⁹⁹Zr in the d5/2–s1/2–d3/2–g7/2 shell model with a surface delta force

⁹⁹Zr is modelled as nine neutrons outside an inert ⁹⁰Zr core, in the finite basis of the orbits 1d5/2, 2s1/2, 1d3/2 and 0g7/2 at ε = 0, 1.2, 2 and 2.2 MeV. They interact only through the surface delta force −4πA δ(Ω₁₂), with all radial integrals set to 1 and A = 0.2 MeV. Bound the ground-state energy E, the lowest of 15,666 levels.

After allowing for any numerical error, bounds are rounded outwards (lower ones down, upper ones up). Gaps come from the printed numbers, and each set of other percentages is rounded to sum to 100%, counting any unlisted rest.

Some diagonal elements of the interaction V, in MeV:
s1/2–s1/2, J = 0: −0.20
s1/2–d3/2, J = 1, 2: 0, −0.16
s1/2–g7/2, J = 3, 4: 0, −0.18
d3/2–d3/2, J = 0, 2: −0.40, −0.08
d3/2–g7/2, J = 2…5: −0.41, 0, −0.13, 0
g7/2–g7/2, J = 0, 2, 4, 6: −0.80, −0.19, −0.09, −0.05
Between J = 0 pairs in d5/2, s1/2, d3/2, g7/2, V ≈ [−0.60, −0.35, −0.49, −0.69; −0.35, −0.20, −0.28, −0.40; −0.49, −0.28, −0.40, −0.57; −0.69, −0.40, −0.57, −0.80].

Average over all determinants of (d5/2)⁶ (s1/2)² (d3/2)¹. Pair counts times means of the unrounded V are 15·(−0.120) for d5/2–d5/2, 12·(−0.100) for d5/2–s1/2, 6·(−0.100) for d5/2–d3/2, 1·(−0.200) for s1/2–s1/2 and 2·(−0.100) for s1/2–d3/2. With Σε = 4.4, this centroid, which E can't exceed, is about 0.40.

H is the sum over 36 pairs of V + (ε₁ + ε₂)/8, whose lowest eigenvalues are at least −1.681 (J = 0), −0.996 (J = 2), −0.468 (J = 4) and −0.030 (J = 6). So E ≥ 36·(−1.681) ≥ −60.52. By Sasaki's bound one pair state holds at most (9 − 1)/2 = 4 pairs, so filling the multiplets gives E ≥ 4·(−1.681) + 20·(−0.996) + 12·(−0.468) ≥ −32.26.

Minimizing ⟨H⟩ over two-body density matrices that obey necessary conditions gives a lower bound. Coupled to good angular momentum, the matrix has 94 entries. D, Q and G require ⟨O†O⟩ ≥ 0 for O = aa, a†a† and a†a, and T1 and T2 require ⟨O†O + OO†⟩ ≥ 0 for a†a†a† and a†a†a, in blocks labelled by the rank of O. Where a row's optimum clearly violates a block not yet imposed, one is named.
conditions | blocks, largest size | E ≥ | gap | violated eigenvalue | time
D | 7, 8 | −60.51 | 7914% | G(1): −4.4 | 20 ms
DQ | 14, 8 | −60.00 | 7847% | G(1): −3.5 | 60 ms
DG | 15, 13 | −1.30 | 124% | Q(0): −0.27 | 0.1 s
DQG | 22, 13 | −1.10 | 97% | T2(5/2): −0.041 | 0.1 s
+T1 | 31, 28 | −1.03 | 88% | T2(5/2): −0.018 | 0.3 s
+T2 | 41, 89 | −0.94 | 76% | – | 3 s
From above, Hartree–Fock (0.2 s) gives 0.38 and diagonalization (15,666 states, 1 s) gives −0.36. So −0.94 ≤ E ≤ −0.36 MeV, with the lower bound from the +T2 row, whose own certificate isn't printed. Gaps to that upper bound are shares of 0.76 MeV, the trial state's gain below the centroid.

In the trial state, the DQG certificate's squares make up its gap of 0.74 MeV (G 90%, Q 8%, D 2%). Of its 8 G blocks, these matter most. Listed, from unrounded values, are the lowest eigenvalue at the DQ optimum, the MeV lost if the block is dropped, its squares' value in the trial state, and the main transitions in its leading square.
block | eigenvalue | loss | value | transitions
(1) | −3.50 | 2.9 | 0.16 | 84% d5/2→d5/2, 7% g7/2→d5/2
(3) | −3.50 | 1.1 | 0.22 | 41% s1/2→d5/2, 24% d5/2→d5/2, 7% d5/2→s1/2
(2) | −3.50 | 0.092 | 0.10 | 26% g7/2→d5/2, 17% g7/2→d3/2, 15% d3/2→d5/2
(4) | −3.25 | 0.090 | 0.07 | 40% d3/2→d5/2, 25% g7/2→s1/2, 23% g7/2→d5/2
(5) | −3.50 | 0.025 | 0.12 | 39% g7/2→g7/2, 36% g7/2→d3/2, 21% d3/2→g7/2

The orbits' occupations (uncertified), and the number of pairs in the fullest J = 0 state, with I the total spin:
optimum | d5/2 | s1/2 | d3/2 | g7/2 | pairs | ⟨I²⟩
DQ | 3.00 | 1.00 | 1.72 | 3.28 | 36.00 | −595.7
DQG | 5.68 | 1.66 | 0.75 | 0.91 | 1.45 | 0.1
+T1 | 5.68 | 1.61 | 0.75 | 0.96 | 1.54 | 0.02
+T2 | 5.73 | 1.65 | 0.71 | 0.91 | 1.47 | 0.4
Hartree–Fock | 6.00 | 1.97 | 0.98 | 0.05 | 1.00 | 4.3
diagonalization | 5.79 | 1.72 | 1.10 | 0.40 | 1.08 | 3.8
The +T2 optimum is still no state, as an odd number of nucleons has ⟨I²⟩ ≥ 3/4.

With ⟨H⟩ ≤ −0.36 added, the last rung proves that the lowest state has, on average, 4.94 to 6.00 nucleons in d5/2, 0.49 to 2.00 in s1/2, 0.00 to 1.91 in d3/2 and 0.09 to 2.22 in g7/2.